A particle in a floor plan of eleven rectangles

· · · A ·
· B C D E
F G · · ·
H I J · ·
K · · · ·

The columns are 1, 3, 4, 1 and 1 wide, and the rows, from the top, 1, 1, 3, 2 and 1 high. Bound the lowest eigenvalue λ of the continuum −∇² in the lettered region, with ψ = 0 on its walls. How much does λ rise when one rectangle is removed?

Bounds, including those on each rise, are rounded outwards (lower ones down, upper ones up). Gaps and rises come from the printed bounds.

Enlarging the region lowers λ, so the enclosing 10×8 box gives λ ≥ π²(1/100 + 1/64) ≥ 0.2529. Rounding it into a disc of the same area 39 also lowers it (Faber–Krahn), so λ ≥ 2.4048²π/39 ≥ 0.4658. Along a wall-to-wall chord of length ℓ, the kinetic energy is at least π²/ℓ² per unit probability. Summed over the axis-parallel chords through a point, 1/ℓ² is 1/81 + 1/36 = 13/324 in B; 1/64 + 1/36 = 25/576 in H and I; 1/36 + 1/16 = 13/144 in F and G; 1/81 + 1/4 = 85/324 in D; 1/64 + 1/4 = 17/64 in J; 1/81 + 1 = 82/81 in C and E; and no less in A and K. So λ ≥ 13π²/324 ≥ 0.3960.

The inscribed 4×5 rectangle FGHI gives λ ≤ 41π²/400 ≤ 1.012. A better trial state mixes the normalized ground states of three rectangles, each extended by zero: u₁ on FGHI (4×5, level 1.012), u₂ on BGI (3×6, level 1.371) and u₃ on HIJ (8×2, level 2.622). Where they overlap, (∫uᵢuⱼ, ∫∇uᵢ·∇uⱼ) is (0.847, 0.756) for u₁u₂; (0.273, 0.151) for u₁u₃; (0.224, 0.0963) for u₂u₃. These are rounded to the safe side, and ψ = 10u₁ + 2u₂ + u₃ has ∫ψ² ≥ 145.236 and ∫|∇ψ|² ≤ 142.9512, so λ ≤ 0.9843.

Hersch's method gives each shared edge its own number p, and adds p∫ψ² over that edge to the energy on one side and −p∫ψ² on the other, which changes nothing in total. Each rectangle then separates into intervals with these Robin coefficients at their ends (∞ at walls), and λ is at least the lowest rectangle's level. The table gives each interval's two coefficients and its ground state, with rounded constants and coordinates measured within the rectangle, and adds up the exact levels, each rounded down.

rectangle | x ends: ground state | y ends: ground state | level ≥
A | (∞, ∞): sin(πx) | (−3.01, ∞): sinh(2.99(1−y)) | 9.869 − 8.970 = 0.899
B | (∞, 3): sin(0.945x) | (−1, ∞): (1−y) | 0.893
C | (−3, 2.28): cosh(3.00(4−x) + 1.0) | (∞, ∞): sin(πy) | −9.001 + 9.869 = 0.868
D | (−2.28, 3.01): sinh(2.27(1−x) + 0.99) | (∞, 3.01): sin(2.46y) | −5.168 + 6.036 = 0.868
E | (−3.01, ∞): sinh(2.99(1−x)) | (∞, ∞): sin(πy) | −8.970 + 9.869 = 0.899
F | (∞, −0.87): sin(0.616x) | (0.41, ∞): sin(0.700(3−y)) | 0.380 + 0.490 = 0.870
G | (0.87, ∞): sin(0.799(3−x)) | (0.15, 1): sin(0.477(3−y) + 0.44) | 0.639 + 0.227 = 0.866
H | (∞, −0.7): sin(0.921x) | (3.01, −0.41): sin(0.155y + 0.051) | 0.847 + 0.024 = 0.871
I | (0.7, 1.26): sin(0.642(3−x) + 0.47) | (∞, −0.15): sin(0.676y) | 0.412 + 0.457 = 0.869
J | (−1.26, ∞): sinh(1.26(4−x)) | (∞, ∞): sin(πy/2) | −1.588 + 2.467 = 0.879
K | (∞, ∞): sin(πx) | (∞, −3.01): sinh(2.99y) | 9.869 − 8.970 = 0.899

Hence λ ≥ 0.866, set by G. Subdividing tightens this. Each row below uses the optimal p on its grid for the lower bound, and Rayleigh–Ritz with piecewise biquadratic functions for the upper one. Graded parts grow as 1:3:5:… from both ends.

parts per side | numbers p | functions | lower | upper | gap/upper | time
1 | 11 | 23 | 0.868 | 0.919 | 5.5% | 9 ms
2 equal | 66 | 133 | 0.879 | 0.908 | 3.2% | 30 ms
4 equal | 308 | 617 | 0.889 | 0.904 | 1.7% | 50 ms
8 equal | 1320 | 2641 | 0.8961 | 0.9027 | 0.73% | 0.2 s
8 graded | 1320 | 2641 | 0.8991 | 0.9020 | 0.32% | 0.2 s
16 graded | 5456 | 10913 | 0.90102 | 0.90186 | 0.093% | 0.5 s

The certificate's 0.866 closes 92% of the gap between Faber–Krahn's 0.4658 and the upper bound 0.90186.

Removing a rectangle can only raise λ. The same method encloses the new level, here for five of the rectangles, favouring the well-occupied ones, beside the (uncertified) probability that each held before. Rises are measured from [0.90102, 0.90186].

removed | probability | lower | upper | rise
F | 5.7% | 1.253 | 1.257 | 38% to 40%
G, which cuts off ABCDE | 67% | 2.610 | 2.611 | 189% to 190%
H, which cuts off K | 2.1% | 1.051 | 1.055 | 16% to 18%
I, which cuts off J | 24% | 1.339 | 1.343 | 48% to 50%
J | 0.4% | 0.9251 | 0.9260 | 2.5% to 2.8%